Bose–Hubbard model on the kagome lattice at filling 1/2

Each site of the infinite kagome lattice (corner-sharing triangles) holds any number of bosons, n = b†b. A site has 4 neighbours.
H = −Σ_⟨ij⟩ K_ij + Σ u_i, with K_ij = b_i†b_j + h.c. and u = 6n(n − 1).
Bound e, the lowest energy per site at mean density ⟨n⟩ = 1/2.

Bounds and percentage ranges are rounded outwards (lower ends down, upper ends up). Gaps and other percentages come from the printed numbers.

Anderson's bound writes H as a sum of overlapping cluster Hamiltonians h, each at least its lowest level. Single bonds need no chemical potential here. Each h conserves N = Σ n, so small N can be diagonalized (levels at or near the minimum are rounded down, to certified floors). For the tail of large N, h is bounded by a sum of one-site floors, since ±K_ij ≤ n_i + n_j.
A bond has h = −K₁₂ + ¼(u₁ + u₂). On |1, 1⟩, |2, 0⟩ (symmetrized) it is [0, −2; −2, 3]. For N = 0…2 the lowest levels are 0, −1.0001, −1.0001. For whole n the floor is 1.5n² − 2.5n ≥ 2n − 3 on each end, so h ≥ 2N − 6, which is at least 0 from N = 3 on. So e ≥ 2 × (−1.0001) ≥ −2.001.

For the star of bonds around a site, let h be 0.53u + 0.79n at the centre, plus the mean of 0.47u + 0.76n − 2K over its 4 neighbours. For N = 0…6 the lowest levels are 0, −0.554, −0.7608, −0.76, −0.55, −0.025, 0.977. For whole n the floor is 3.18n² − 4.39n ≥ n − 2.21 on the centre and 0.705n² − 1.015n ≥ n − 1.31 on each of 4 tips, so h ≥ N − 7.45, which is at least −0.45 from N = 7 on. The stars add up to H with u replaced by u + 1.55n, so e ≥ −0.775 − 0.7608 ≥ −1.536.

Trial states bound e from above. The best Gutzwiller product of one-site states that was found has probabilities P(0), P(1), … ≈ 0.523, 0.455, 0.022, <0.001, … with |⟨b⟩| = 0.63. From its unrounded amplitudes, on-site energy 0.277 and hopping −1.608 give e ≤ −1.331. Products of clusters of 2 sites, holding 1/4 of the bonds, give −1.345. Those of 3 sites, holding 1/2 of the bonds, give −1.366.

In the table, a cluster's bonds first have equal weights within a class, each with its share of its ends. Then each u, n and bond gets its own weight. The chemical potential is optimized for every entry. Sectors up to the listed N are certified one by one, on symmetric states, which hold the lowest level by Perron–Frobenius. A double star is a bond and every bond that touches it. A star's rim is the bonds among its tips. 'With all neighbours' adds every adjacent site, and all bonds among them. Gaps from the reweighted bounds to −1.366 are relative to T = 1.62, the size of the hopping energy in the cluster product.
clusters | sites | N ≤ | states in the largest sector | e ≥ (equal) | e ≥ (reweighted) | gap | seconds
bonds | 2 | 24 | 13 | −2.001 | −2.001 | 39% | 0.04
triangles | 3 | 5 | 5 | −1.633 | −1.633 | 16% | 0.02
stars | 5 | 8 | 53 | −1.537 | −1.536 | 10% | 0.06
stars with their rims | 5 | 8 | 92 | −1.554 | −1.535 | 10% | 0.09
double stars | 7 | 10 | 1508 | −1.506 | −1.498 | 8.1% | 0.4
bonds with all neighbours | 7 | 10 | 1508 | −1.526 | −1.498 | 8.1% | 0.4
triangles with all neighbours | 9 | 13 | 8084 | −1.512 | −1.475 | 6.7% | 2

Once averaged over the lattice's symmetries, a state has the same ⟨n⟩, ⟨u⟩ and ⟨K⟩ throughout each class, and reweighting exploits that. The optimum of the equally weighted triangles with all neighbours has these uncertified averages:
part | averages | its best share of the class's u or K
α: 3 sites of degree 4 | ⟨n⟩ = 0.49, ⟨u⟩ = 0.208 | 0.76
β: 6 sites of degree 2 | ⟨n⟩ = 0.51, ⟨u⟩ = 0.195 | 0.24
3 bonds α–α | ⟨K⟩ = 0.78 | 0.47
6 bonds α–β | ⟨K⟩ = 0.86 | 0.53
3 bonds β–β | ⟨K⟩ = 0.94 | <0.01
After reweighting, ⟨u⟩ = 0.218 on sites and ⟨K⟩ = 0.85 on bonds. Leaving the weights of n, of u or of the bonds unoptimized gives −1.489, −1.496 or −1.511. With all weights free, also making equivalent sites agree on every P(n) up to n = 4 adds nothing visible. At the reweighted optimum (−1.475) the 9-site cluster has N = 4 and 5 with weights 0.50 and 0.50, and P(n) ≈ 0.518, 0.464, 0.018, <0.001, … on a site of degree 4, against 0.521, 0.458, 0.021, <0.001, … in the cluster product. Thus −1.475 ≤ e ≤ −1.366, and the Gutzwiller bound is too high by 2.1% to 8.9% of T.

With the hopping scaled by s, using reweighted triangles with all neighbours:
s | e ≥ | Gutzwiller e ≤ | its largest |⟨b⟩|
1/4 | −0.316 | −0.271 | 0.54
1/2 | −0.673 | −0.586 | 0.58
3/4 | −1.062 | −0.942 | 0.61
5/4 | −1.907 | −1.744 | 0.65
3/2 | −2.351 | −2.174 | 0.66
2 | −3.268 | −3.071 | 0.68
As e is concave in s, the true hopping energy at s = 1 is at least (−3.268 + 1.366)/1 = −1.902 and at most (−1.366 + 0.316)/0.75 = −1.4.